Delsarte–Yudin bounds for 180 particles on the sphere S⁶ with the Riesz repulsion 1/r⁵

N = 180 classical particles lie on the unit sphere in ℝ⁷, and r is the chord between two. The energy E sums 1/r⁵ over all 16110 pairs, and E₀ is its minimum.

Bounds are rounded outwards (lower ones down, upper ones up). Gaps come from the printed bounds, and shares of the gap are rounded so that they add up.

With t = x·y = 1 − r²/2, a pair has f(t) = 1/(2 − 2t)^(5/2). The zonal polynomials of S⁶ are P₁ = t, P₂ = (7t² − 1)/6, P₃ = (3t³ − t)/2, P₄ = (33t⁴ − 18t² + 1)/16, P₅ = (143t⁵ − 110t³ + 15t)/48, P₆ = (143t⁶ − 143t⁴ + 33t² − 1)/32, P₇ = (221t⁷ − 273t⁵ + 91t³ − 7t)/32, … By the addition theorem, each structure factor S_k = 1 + (1/90) Σ_pairs P_k(t) is a sum of squares. For h = Σ c_k P_k,
E = 16200 c₀ − 90 h(1) + Σ_pairs (f − h) + 90 Σ_(k≥1) c_k S_k,
so E₀ ≥ 16200 c₀ − 90 h(1) if h ≤ f and c₁, c₂, … ≥ 0.

Where should h touch f? The uniform moments are ⟨t^j⟩ = 0, 1/7, 0, 1/21, 0, 5/231, 0, 5/429, … If S₁ to S_m vanished, a particle's 179 partners would have Σ t^j = 180⟨t^j⟩ − 1 = −1, 173/7, −1, 53/7, −1, 223/77, −1, 157/143, … up to j = m. Rule m, the Gauss or Radau quadrature for these sums, puts w partners at each root t of a polynomial. As f's derivatives are nonnegative, its Hermite interpolant there is an h ≤ f. Each has c_k ≥ 0, and proves E₀ ≥ 90 Σ w f. The last column is the rule's own 1 + Σ w P_(m+1)(t), which no real configuration can make negative. All entries are calculated from the unrounded t and w.
m | polynomial | t (w) | f(t) | lower bound | S_(m+1)
1 | 179t + 1 | −0.006 (179) | 0.1743 | 2808 | −29
2 | (t + 1)(623t − 83) | −1 (21.93), 0.133 (157.07) | 0.03125, 0.2527 | 3634 | −31
3 | 602t² + 21t − 83 | −0.389 (86.65), 0.354 (92.35) | 0.07772, 0.5276 | 4991 | −8.5
4 | (t + 1)(747t² − 124t − 83) | −1 (4.73), −0.261 (102.76), 0.427 (71.51) | 0.03125, 0.09910, 0.7098 | 5497 | −8.5
5 | 435t³ + 63t² − 131t − 7 | −0.601 (33.46), −0.053 (97.87), 0.509 (47.67) | 0.05449, 0.1555, 1.046 | 6022 | −2.2
6 | (t + 1)(341t³ − 9t² − 93t + 1) | −1 (1.14), −0.515 (44.66), 0.011 (91.46), 0.530 (41.75) | 0.03125, 0.06261, 0.1816, 1.169 | 6141.8 | −0.51
7 | 187t⁴ + 154t³ − 60t² − 42t + 1 | −0.894 (2.64), −0.486 (46.31), 0.023 (89.16), 0.533 (40.89) | 0.03581, 0.06569, 0.1874, 1.187 | 6155.0 | 4.3
At m = 8, the rule has a root outside (−1, 1). Rule 7 has S₉ = 1.9, S₁₀ = −1.5, S₁₁ = 0.64, S₁₂ = 1.7, S₁₃ = 1.2.

For an explicit h of degree 6, round the nodes to −1, −0.5, −0.5, 0, 0, 0.55, 0.55 (doubled where h is tangent). Calculated unrounded and shown to 5 decimals, f's divided differences are
order 0: 0.03125, 0.06415, 0.06415, 0.17678, 0.17678, 1.30135, 1.30135
order 1: 0.0658, 0.10692, 0.22525, 0.44194, 2.04468, 7.22972
order 2: 0.08223, 0.23667, 0.43338, 2.91406, 9.42734
order 3: 0.15444, 0.39341, 2.36256, 11.84233
order 4: 0.23897, 1.87538, 9.02835
order 5: 1.05575, 6.81235
order 6: 3.71394
h = 0.03125 + 0.0658(t + 1) + 0.08223(t + 1)(t + 0.5) + 0.15444(t + 1)(t + 0.5)² + 0.23897(t + 1)(t + 0.5)²t + 1.05575(t + 1)(t + 0.5)²t² + 3.71394(t + 1)(t + 0.5)²t²(t − 0.55)
= 0.17678 + 0.44194t + 0.44309t² + 0.32722t³ + 2.90756t⁴ + 6.44096t⁵ + 3.71394t⁶
= 0.45892 + 1.52692 P₁ + 2.74093 P₂ + 3.5212 P₃ + 3.21042 P₄ + 2.162 P₅ + 0.83109 P₆.
Here f − h = (t + 1)(t + 0.5)²t²(t − 0.55)² f⁽⁷⁾(ξ)/5040 ≥ 0, h(1) = 14.45148 and E₀ ≥ 6133.

Rule 7 violates S₁₀ ≥ 0. Linear programs go further, with h ≤ f proved in interval arithmetic.
degree | k > 7 held at S_k ≈ 0 | nearest shells t (w) with w ≥ 0.01, uncertified | lower bound | next S_k ≤ −0.002 (k ≤ 24) | seconds
10 | 10 | −0.441 (40.17), 0.029 (87.25), 0.534 (40.64) | 6157.7 | S₁₁ = −0.83 | 0.07
11 | 10, 11 | −0.249 (21.4), 0.043 (80.09), 0.535 (40.27) | 6160.7 | – | 0.1

The best of 550 numerical descents has, numerically, 3 kinds of site (72 + 54 + 54), with t from −1 to 0.581. Its verified energy gives 6160.7 ≤ E₀ ≤ 6200.7. Relative to the upper bound, the gap is 55% at degree 1, 41% at 2, 20% at 3, 11% at 4, 2.9% at 5, 0.95% at 6, 0.74% at 7, 0.69% at 10 and 0.65% at 11.

Of the remaining gap of 40.0, Σ (f − h) supplies 70.9% (all shares are uncertified, and from unrounded values). Here the trial's pairs are assigned to the relaxed optimum's nearest shell in t:
r | partners, relaxed | partners, trial | share of gap
0.964 | 40.3 | 46.4 | 68.1%
1.383 | 80.1 | 85.2 | 1.4%
1.581 | 21.4 | 7.8 | 0.2%
1.756 | 36.0 | 38.6 | 0.7%
1.986 | 1.23 | 1 | 0.5%
The S_k supply 29.1%. Forbidding P_k at degree 11 adds the last column to the relative gap. A 0 means zero within the solvers' tolerance.
k | c_k | relaxed S_k | trial S_k | share of gap | loss
1 | 1.56 | 0 | 0 | 0% | 80%
2 | 2.84 | 0 | 0.0010 | 0.7% | 49%
3 | 3.66 | 0 | 0 | 0% | 35%
4 | 3.53 | 0 | 0.0047 | 3.7% | 17%
5 | 2.56 | 0 | 0 | 0% | 8.8%
6 | 1.30 | 0 | 0.070 | 20.4% | 1.6%
7 | 0.347 | 0 | 0 | 0% | 0.10%
8 | 0 | 4.6 | 4.9 | 0% | 0
9 | 0 | 0.74 | 0 | 0% | 0
10 | 0.0894 | 0 | 0.21 | 4.3% | 0.093%
11 | 0.0732 | 0 | 0 | 0% | 0.049%

No slack term can exceed the gap, so a ground state has every r ≥ 0.45 (by interval bounds on the last f − h; the trial's least is 0.915) and S₁ ≤ 40.0/(90c₁) ≤ 0.29, or |Σx| ≤ 7.3.